Concavity between exact solutions for a linear rotor in an axial field

(a) A linear rotor has H = L² + V with V = −(7/2) cos θ − (1/4) cos²θ, in units of its rotational constant. E₀ is its lowest energy with L_z = 1. Enclose E₀ using nearby potentials whose lowest states are known in closed form.
(b) As in (a), with V = −7 cos θ − cos²θ.

Bounds, including those on roots, are rounded outwards (lower ones down, upper ones up). Gaps and percentages come from the rounded numbers as printed.

(a) Writing ψ = f(θ) sin θ e^(iϕ) turns H into −∇² + V on f, where ∇²f = f″ + 3f′ cot θ, with weight sin³θ, and V gains the constant 2. With c = cos θ ∈ [−1, 1] and the constant 2 included, V = −c²/4 − 7c/2 + 2.

Let λ be the coefficient of c in V, here −7/2. The lowest level E(λ) is a minimum of linear functions, so it is concave. With φ = e^(c/2),
  Hφ = [(λ + 2)c + 7/4]φ
  H(cφ) = [(λ + 3)c² + 23c/4 − 1]φ
  H(c²φ) = [(λ + 4)c³ + 47c²/4 − 2c − 2]φ
  H(c³φ) = [(λ + 5)c⁴ + 79c³/4 − 3c² − 6c]φ
At λ = −N − 2, H keeps polynomials of degree N in c, times φ. The N + 1 eigenfunctions so found have at most N nodes in 0 < θ < π, so they are the lowest.

N = 0, λ = −2: E = 7/4.

N = 1, λ = −3: the matrix [[7/4, −1], [−1, 23/4]] has the characteristic polynomial E² − 15E/2 + 145/16, with lowest root 15/4 − √5, between 1.5139 and 1.514.

N = 2, λ = −4: the matrix [[7/4, −1, −2], [−2, 23/4, −2], [0, −1, 47/4]] has the characteristic polynomial E³ − 77E²/4 + 1507E/16 − 5583/64, with lowest root between 1.2038 and 1.2039.

N = 3, λ = −5: the matrix [[7/4, −1, −2, 0], [−3, 23/4, −2, −6], [0, −2, 47/4, −3], [0, 0, −1, 79/4]] has the characteristic polynomial E⁴ − 39E³ + 3747E²/8 − 29287E/16 + 312705/256, with lowest root between 0.8327 and 0.8328.

The chord from N = 1 to 2 lies under the curve, so E₀ ≥ (1/2)(1.5139) + (1/2)(1.2038) ≥ 1.3588. The chord from N = 3 to 2, continued, lies over it: E₀ ≤ (3/2)(1.2039) − (1/2)(0.8327) ≤ 1.3895. The chord from N = 0 to 1, continued, lies over it: E₀ ≤ (3/2)(1.514) − (1/2)(1.75) ≤ 1.396.

A trial state does better. Take f = 1 + 7c/8 + 3c²/8, so that f′ = (−3c/4 − 7/8) sin θ. Averaging over the normalized measure, ⟨cⁿ⁺²⟩/⟨cⁿ⟩ = (n + 1)/(n + 5) and odd moments vanish, so ⟨c²⟩ = 1/5, ⟨c⁴⟩ = 3/35 and ⟨c⁶⟩ = 1/21. Then
  norm = ⟨9c⁴/64 + 21c³/32 + 97c²/64 + 7c/4 + 1⟩ = 27/2240 + 97/320 + 1 = 1473/1120
  kinetic = ⟨−9c⁴/16 − 21c³/16 − 13c²/64 + 21c/16 + 49/64⟩ = −27/560 − 13/320 + 49/64 = 379/560
  potential = ⟨−9c⁶/256 − 21c⁵/32 − 613c⁴/256 − 567c³/128 − 107c²/32 + 2⟩ = −3/1792 − 1839/8960 − 107/160 + 2 = 5037/4480
and E₀ ≤ (379/560 + 5037/4480)/(1473/1120) = 8069/5892 < 1.3695.

So 1.3588 ≤ E₀ ≤ 1.3695, a gap of 0.21% of the height above the bottom of the well (5.12). Numerically (uncertified) E₀ ≈ 1.36730. On the same scale the lower bound misses it by 0.17%, and the upper bounds 1.3895, 1.3960 and 1.3695 by 0.43%, 0.56% and 0.043%.

(b) With c = cos θ ∈ [−1, 1] and the constant 2 included, V = −c² − 7c + 2.

Let λ be the coefficient of c in V, here −7. With φ = e^c,
  Hφ = [(λ + 4)c + 1]φ
  H(cφ) = [(λ + 6)c² + 5c − 2]φ
  H(c²φ) = [(λ + 8)c³ + 11c² − 4c − 2]φ
  H(c³φ) = [(λ + 10)c⁴ + 19c³ − 6c² − 6c]φ
At λ = −2N − 4, H keeps polynomials of degree N in c, times φ.

N = 0, λ = −4: E = 1.

N = 1, λ = −6: the matrix [[1, −2], [−2, 5]] has the characteristic polynomial E² − 6E + 1, with lowest root 3 − 2√2, between 0.1715 and 0.1716.

N = 2, λ = −8: the matrix [[1, −2, −2], [−4, 5, −4], [0, −2, 11]] has the characteristic polynomial E³ − 17E² + 55E + 57, with lowest root between −0.8191 and −0.819.

N = 3, λ = −10: the matrix [[1, −2, −2, 0], [−6, 5, −4, −6], [0, −4, 11, −6], [0, 0, −2, 19]] has the characteristic polynomial E⁴ − 36E³ + 354E² − 556E − 2643, with lowest root between −1.9209 and −1.9208.

The chord from N = 1 to 2 lies under the curve, so E₀ ≥ (1/2)(0.1715) + (1/2)(−0.8191) ≥ −0.3238. The chord from N = 3 to 2, continued, lies over it: E₀ ≤ (3/2)(−0.819) − (1/2)(−1.9209) ≤ −0.268. The chord from N = 0 to 1, continued, lies over it: E₀ ≤ (3/2)(0.1716) − (1/2)(1) ≤ −0.2426.

A rough trial state does no better. Take f = 1 + 2c + 3c²/2, so that f′ = (−3c − 2) sin θ. Averaging over the normalized measure, ⟨cⁿ⁺²⟩/⟨cⁿ⟩ = (n + 1)/(n + 5) and odd moments vanish, so ⟨c²⟩ = 1/5, ⟨c⁴⟩ = 3/35 and ⟨c⁶⟩ = 1/21. Then
  norm = ⟨9c⁴/4 + 6c³ + 7c² + 4c + 1⟩ = 27/140 + 7/5 + 1 = 363/140
  kinetic = ⟨−9c⁴ − 12c³ + 5c² + 12c + 4⟩ = −27/35 + 1 + 4 = 148/35
  potential = ⟨−9c⁶/4 − 87c⁵/4 − 89c⁴/2 − 41c³ − 15c² + c + 2⟩ = −3/28 − 267/70 − 3 + 2 = −689/140
and E₀ ≤ (148/35 − 689/140)/(363/140) = −97/363 < −0.2672.

So −0.3238 ≤ E₀ ≤ −0.2680, a gap of 0.73% of the height above the bottom of the well (7.69). Numerically (uncertified) E₀ ≈ −0.30728. On the same scale the lower bound misses it by 0.21%, and the upper bounds −0.2680, −0.2426 and −0.2672 by 0.51%, 0.84% and 0.52%.